Order of two Bloch levels at W in a face-centred cubic lattice with space group F4̄3m

A particle in the infinite continuum has H = −∇² + V, with

V = −2.5 C₁ + C₂
C₁ = sin x sin y sin z
C₂ = sin 2x sin 2y sin 2z

Lengths are in units of a/2π and energies of (2πħ/a)²/2m, for a cube of side a. Reciprocal vectors G = (h, j, l) have integer entries that are all even or all odd, and |G|² = h² + j² + l².

At Bloch vectors ±k, with k = (1, 1/2, 0), sector A is odd under (x, y, z) → (−z, y, −x) and (x, −y, −z). Sector B is even under (−z, y, −x), and odd under (−x, −y, z). Bound their lowest levels, E_A and E_B, and Δ = E_B − E_A.

Bounds are rounded outwards (lower ones down, upper ones up), and each term in a sum's upper bound is rounded up. Percentages and bounds on Δ come from the printed numbers.

Term by term V ≥ −(2.5×1 + 1×1) = −3.5, and subdividing the cell proves V ≥ v = −2.51.

Sector A has symmetrized waves of kinetic energy 1.25, 3.25, 5.25, …, of which six are needed.

function | kinetic energy t | mean square
f₁ = cos x sin(y/2) − sin(y/2) cos z | 1.25 | 1/2
f₂ = sin 2x cos(y/2) sin z − sin x cos(y/2) sin 2z | 5.25 | 1/4
f₃ = sin 2x cos(3y/2) sin z − sin x cos(3y/2) sin 2z | 7.25 | 1/4
f₄ = sin 2x cos(5y/2) sin z − sin x cos(5y/2) sin 2z | 11.25 | 1/4
f₅ = sin 3x cos(3y/2) sin 2z − sin 2x cos(3y/2) sin 3z | 15.25 | 1/4
f₆ = sin 3x cos(5y/2) sin 2z − sin 2x cos(5y/2) sin 3z | 19.25 | 1/4

C₁f₁ = (1/4) f₂ − (1/4) f₃
C₂f₁ = −(1/4) f₃ + (1/4) f₄ + (1/4) f₅ − (1/4) f₆
Vf₁ = −0.625 f₂ + 0.375 f₃ + 0.25 f₄ + 0.25 f₅ − 0.25 f₆

So f₁ has energy θ = 1.25, and squared couplings (after normalization) w₂ = 0.625²/2 = 0.1953125, w₃ = 0.375²/2 = 0.0703125, w₄ = 0.25²/2 = 0.03125, w₅ = 0.25²/2 = 0.03125 and w₆ = 0.25²/2 = 0.03125. W = V − v is nonnegative with mean 2.51 in f₁, so Cauchy–Schwarz gives W ≥ |Wf₁⟩⟨Wf₁|/⟨f₁, Wf₁⟩ (Aronszajn). This rank-one term lifts the lowest level of −∇² + v from −1.26 to at least E, for any E between that and the next level, 0.74, at which Σ w/(t + v − E) ≤ 2.51²/(E + 1.26) − 2.51. At E = 0.73 the left side is 0.1953125/2.01 + 0.0703125/4.01 + 0.03125/8.01 + 0.03125/12.01 + 0.03125/16.01 ≤ 0.098 + 0.018 + 0.004 + 0.003 + 0.002 = 0.125 and the right is at least 0.655, so E_A ≥ 0.73. V averages 0 in f₂, so f₁ + u f₂ has energy (1.25 − 0.625 u + 2.625 u²)/(1 + 0.5 u²), and u = 0.15 gives E_A ≤ 1.21.

Sector B starts at t = 1.25, 3.25, 5.25, …, of which six are needed.

function | t | mean square
g₁ = cos x sin(y/2) + sin(y/2) cos z | 1.25 | 1/2
g₂ = sin 2x cos(y/2) sin z + sin x cos(y/2) sin 2z | 5.25 | 1/4
g₃ = sin 2x cos(3y/2) sin z + sin x cos(3y/2) sin 2z | 7.25 | 1/4
g₄ = sin 2x cos(5y/2) sin z + sin x cos(5y/2) sin 2z | 11.25 | 1/4
g₅ = sin 3x cos(3y/2) sin 2z + sin 2x cos(3y/2) sin 3z | 15.25 | 1/4
g₆ = sin 3x cos(5y/2) sin 2z + sin 2x cos(5y/2) sin 3z | 19.25 | 1/4

C₁g₁ = (1/4) g₂ − (1/4) g₃
C₂g₁ = (1/4) g₃ − (1/4) g₄ + (1/4) g₅ − (1/4) g₆
Vg₁ = −0.625 g₂ + 0.875 g₃ − 0.25 g₄ + 0.25 g₅ − 0.25 g₆

Here θ = 1.25, and w₂ = 0.625²/2 = 0.1953125, w₃ = 0.875²/2 = 0.3828125, w₄ = 0.25²/2 = 0.03125, w₅ = 0.25²/2 = 0.03125 and w₆ = 0.25²/2 = 0.03125. Now W has mean 2.51, and E = 0.73 lies between −1.26 and 0.74. The sum is 0.1953125/2.01 + 0.3828125/4.01 + 0.03125/8.01 + 0.03125/12.01 + 0.03125/16.01 ≤ 0.098 + 0.096 + 0.004 + 0.003 + 0.002 = 0.203, against 2.51²/1.99 − 2.51 ≥ 0.655, so E_B ≥ 0.73. V averages 0 in g₃, so g₁ + u g₃ has energy (1.25 + 0.875 u + 3.625 u²)/(1 + 0.5 u²), and u = −0.14 gives E_B ≤ 1.19.

So far −0.48 ≤ Δ ≤ 0.46, which leaves the order open. Now let P project on a sector's n functions of least kinetic energy, listed above or not. Ritz's upper bound ignores the rest. Schur's lower bound keeps the couplings to them, but lowers V to −2.51 among them. Aronszajn's lowers W = V + 2.51 ≥ 0 to WP(PWP)⁻¹PW, and also bounds the second level, which Temple's inequality needs.

sector | n | Ritz (upper) | Schur | Aronszajn | Temple | (upper − best lower)/splitting | time
A | 1 | 1.25 | 0.73 | 0.73 | no bound | 1049% | 4 ms
A | 4 | 1.200 | 1.167 | 1.168 | 1.099 | 65% | 4 ms
A | 11 | 1.1823 | 1.1770 | 1.1770 | 1.1453 | 11% | 5 ms
A | 25 | 1.177904 | 1.177826 | 1.177827 | 1.176981 | 0.16% | 6 ms
A | 56 | 1.1778370 | 1.1778333 | 1.1778333 | 1.1777696 | 0.0075% | 12 ms
A | 129 | 1.17783359 | 1.17783358 | 1.17783357 | 1.17783354 | 2.0×10⁻⁵% | 36 ms
B | 1 | 1.25 | 0.73 | 0.73 | no bound | 1049% | 3 ms
B | 4 | 1.21 | 1.08 | 1.09 | 0.95 | 242% | 4 ms
B | 11 | 1.1331 | 1.1273 | 1.1274 | 1.0972 | 12% | 4 ms
B | 25 | 1.12839 | 1.12826 | 1.12826 | 1.12710 | 0.26% | 6 ms
B | 56 | 1.1282871 | 1.1282781 | 1.1282782 | 1.1281400 | 0.018% | 11 ms
B | 129 | 1.12827878 | 1.12827876 | 1.12827876 | 1.12827871 | 4.0×10⁻⁵% | 39 ms

Hence −0.04955483 ≤ Δ ≤ −0.04955480, and B is lower. Among all the levels at this k (uncertified), E_A is band 3 and E_B is band 2.

First-order perturbation theory gives Δ = 0, missing the splitting. Second order gives 1.25 − 0.1953125/4 − 0.0703125/6 − 0.03125/10 − 0.03125/14 − 0.03125/18 ≈ 1.18236 for A, which is provably too high, by about 9.1% of |Δ|. For B it gives 1.25 − 0.1953125/4 − 0.3828125/6 − 0.03125/10 − 0.03125/14 − 0.03125/18 ≈ 1.13028, which is provably too high, by about 4.0% of |Δ|.

Against E_A ≈ 1.177834, at n = 11 the Ritz value, 1.182283, is 0.004449 too high and the Schur bound, 1.177011, is 0.000823 too low. The omitted part of the state has mean kinetic energy 16 and mean potential −0.2 (uncertified), where the bound assumes −2.51. Giving every omitted function the least of their kinetic energies, 13.25, makes the Schur bound 1.175092, which multiplies its error by 3.3. Using the floor −3.5 instead makes the Schur bound 1.176563, which multiplies its error by 1.5.